Quantum Max Cut on a graph with 6 vertices and 10 edges

On 6 qubits, hᵢⱼ = (1 − SWAPᵢⱼ)/2 projects on a singlet. Bound the top eigenvalue λ of Σ hᵢⱼ over the 10 edges 1–2, 1–3, 2–3, 2–4, 2–5, 3–4, 3–5, 4–5, 4–6, 5–6.

Bounds are rounded outwards (lower ones down, upper ones up). Percentages come from the printed bounds, and the share of λ that the matching achieves is rounded down.

Any state's score bounds λ from below. A maximum cut, {1,4,5} | {2,3,6}, misses 2–3, 4–5, and scores 8/2 as a product state. Singlets on the matching 1–3, 2–5, 4–6 leave 1/4 on the other edges, and score 3 + 7/4 = 4.75.

From above, a star of d edges has Σh ≤ (d+1)/2, so the positive parts of 2⟨h⟩ − 1 form a fractional matching. Its dual, yᵢ + yⱼ ≥ 1 with y = 1/2 on every vertex, gives λ ≤ (10 + 3)/2 = 6.5.

Squares of Hermitian operators are nonnegative, and expand by h² = h and {hᵢⱼ, hᵢₖ} = (hᵢⱼ + hᵢₖ − hⱼₖ)/2. Images are under the 8 symmetries generated by (4 5), (2 3) and (1 6)(2 4)(3 5).
  (3 − 2(h₁₂ + h₁₃))² = 9 − 6(h₁₂ + h₁₃) − 2h₂₃, weight 31, 2 images
  (9 − 5h₁₂ − 6h₂₃ − 4(h₂₄ + h₂₅))² = 81 − 30h₁₂ − 33h₂₃ − 26(h₂₄ + h₂₅) − 15h₁₃ − 10(h₁₄ + h₁₅) − 12(h₃₄ + h₃₅) − 8h₄₅, weight 6, 4 images
The weighted sum is ≥ 0, with constant 2×31×9 + 4×6×81 = 2502. Dropping non-edges, each coefficient of −h should reach 456:
  1–2, 1–3, 4–6, 5–6: 31×6 + 6×30 + 6×15 = 456
  2–3, 4–5: 31×2 + 2×6×33 + 2×6×8 = 554
  2–4, 2–5, 3–4, 3–5: 2×6×26 + 2×6×12 = 456
So λ ≤ 2502/456 < 5.4869.

Diagonalization certifies 5.41421 ≤ λ ≤ 5.41422. Measured from the lower end, the stars are 20% off and these squares 1.3%. At level k of a hierarchy, a semidefinite program finds the best sum of squares of degree-k polynomials in Paulis or swaps:
  Pauli level 1 (5 moments): λ ≤ 7.0001, 29% off
  swap level 1 (16 moments): λ ≤ 5.41422, <0.001% off
  Pauli level 2 (16 moments): λ ≤ 5.41422, <0.001% off
  swap level 2 (21 moments): λ ≤ 5.41422, <0.001% off

Total spin 3 scores 0. For each lower total spin S, the top eigenvalue, and its bound from swap level 1 with ⟨hS²⟩ = S(S+1)⟨h⟩ imposed:
  S = 2, irrep [5,1], dimension 6 − 1 = 5: x/2 ≈ 2.781, where x² − 7x + 8 = 0; bound 2.781
  S = 1, irrep [4,2], dimension 15 − 6 = 9: x/2 ≈ 4.571, where x³ − 19x² + 112x − 200 = 0; bound 4.573
  S = 0, irrep [3,3], dimension 20 − 15 = 5: x/2 ≈ 5.414, where x² − 16x + 56 = 0; bound 5.415
Only S = 0 has a bound reaching λ.

By the printed squares alone, the matching achieves 4.75/5.4869 ≥ 86.5% of λ.